Spectral gap of a quantum graph with 14 vertices and 16 wires

The wires are AD, BC, EG, HI, IN of length 1; AB, AK, DF, FH, FI, GJ, HM of length 2; BE, CE, CL, DG of length 3. The Hamiltonian is −d²/dx², with ψ continuous and outgoing slopes that add up to zero at each vertex, so λ₁ = 0. Bound the gap λ₂. How far does it fall when a wire is cut at its midpoint?

Bounds are rounded outwards (lower ones down, upper ones up). Percentages and ratios come from the printed bounds.

Cutting AK, CL, DF, GJ, HM or IN disconnects the graph, so rearrangement compares it only with an interval of the same length 31 (Nicaise): λ₂ ≥ π²/961 ≥ 0.0102.

From above, take ψ linear on each wire, with A = −1, B = −4, C = −5, D = 1, E = −5, F = 7, G = −4, H = 9, I = 9, J = −4, K = −1, L = −6, M = 10, N = 9.

wire | ℓ | ∫ψ′² | ∫ψ | ∫ψ²
AB | 2 | 9/2 | −5 | 14
AD | 1 | 4 | 0 | 1/3
AK | 2 | 0 | −2 | 2
BC | 1 | 1 | −9/2 | 61/3
BE | 3 | 1/3 | −27/2 | 61
CE | 3 | 0 | −15 | 75
CL | 3 | 1/3 | −33/2 | 91
DF | 2 | 18 | 8 | 38
DG | 3 | 25/3 | −9/2 | 13
EG | 1 | 1 | −9/2 | 61/3
FH | 2 | 2 | 16 | 386/3
FI | 2 | 2 | 16 | 386/3
GJ | 2 | 0 | −8 | 32
HI | 1 | 0 | 9 | 81
HM | 2 | 1/2 | 19 | 542/3
IN | 1 | 0 | 9 | 81
all | 31 | 42 | 7/2 | 967

With its mean removed, λ₂ ≤ 42/(967 − (7/2)²/31) = 1736/39953 ≤ 0.04346.

On all such functions, ∫ψ′² − 0.042∫ψ² has the diagonal (1.93, 1.749, 1.569, 1.749, 1.569, 1.416, 1.749, 1.93, 2.444, 0.472, 0.472, 0.2913, 0.472, 0.986) and the off-diagonals −1.007 for ℓ = 1, −0.514 for ℓ = 2 and −0.3543 for ℓ = 3. Of its pivots 1.93, 1.61, 0.940, 1.15, 1.12, 1.18, 0.595, 1.69, 1.28, 0.0069, −7.86, 0.448, 0.232, 0.0066, one is negative, so these functions' gap exceeds 0.042. The rest of a general ψ vanishes at the vertices, adds its energy without a cross term, and costs at least π²/9. By Cauchy–Schwarz, 1/λ₂ ≤ 1/0.042 + 9/π², so λ₂ ≥ 0.04045. Dividing the wires into equal elements, the same two arguments give:

length | nodes | lower | upper | width/upper | time
1 | 29 | 0.04185 | 0.04203 | 0.43% | 2 ms
1/2 | 60 | 0.041875 | 0.041921 | 0.11% | 3 ms
1/4 | 122 | 0.041881 | 0.041893 | 0.029% | 8 ms
1/8 | 246 | 0.0418830 | 0.0418859 | 0.0069% | 40 ms

On a wire of length ℓ, a solution of energy k² is fixed by its end values, which allows an exact count. The number of levels below k² is Σ⌊kℓ/π⌋ plus the number of negative Gaussian pivots of the vertex matrix with diagonal Σ cot kℓ and off-diagonals −1/sin kℓ.

Here every kℓ is below π, so only the pivots count.

k | pivots, A to N | count
0.20465 | 9.43, 7.87, 4.58, 5.61, 5.42, 5.77, 2.87, 8.25, 6.26, −0.0072, 192, 2.13, 1.13, 0.00011 | 1
0.20466 | 9.43, 7.87, 4.58, 5.61, 5.42, 5.77, 2.87, 8.25, 6.26, −0.0074, 186, 2.13, 1.13, −0.00012 | 2

The count alone gives 0.0418816 ≤ λ₂ ≤ 0.0418858, and its lower bound is 4.1 times the first one. The elements' best lower bound is sharper, so in all 0.0418830 ≤ λ₂ ≤ 0.0418858.

A cut only removes a constraint, so it cannot raise λ₂. The same count is repeated for each wire that lies on a loop.

cut | trial ψ at its vertices | new λ₂ ≥ | new λ₂ ≤ | change of midpoint
DG | 1, −4 | 0.027010 | 0.027011 | −36%
AB | −1, −4 | 0.024697 | 0.024698 | −41%
AD | −1, 1 | 0.022288 | 0.022289 | −47%
FH | 7, 9 | 0.035131 | 0.035132 | −16%
FI | 7, 9 | 0.035998 | 0.036000 | −14%
BC | −4, −5 | 0.034745 | 0.034746 | −17%
BE | −4, −5 | 0.041842 | 0.041843 | −0.10%
EG | −5, −4 | 0.031658 | 0.031659 | −24%
CE | −5, −5 | 0.041394 | 0.041395 | −1.2%
HI | 9, 9 | 0.041694 | 0.041695 | −0.45%

Among these, the largest fall is 47%, for AD.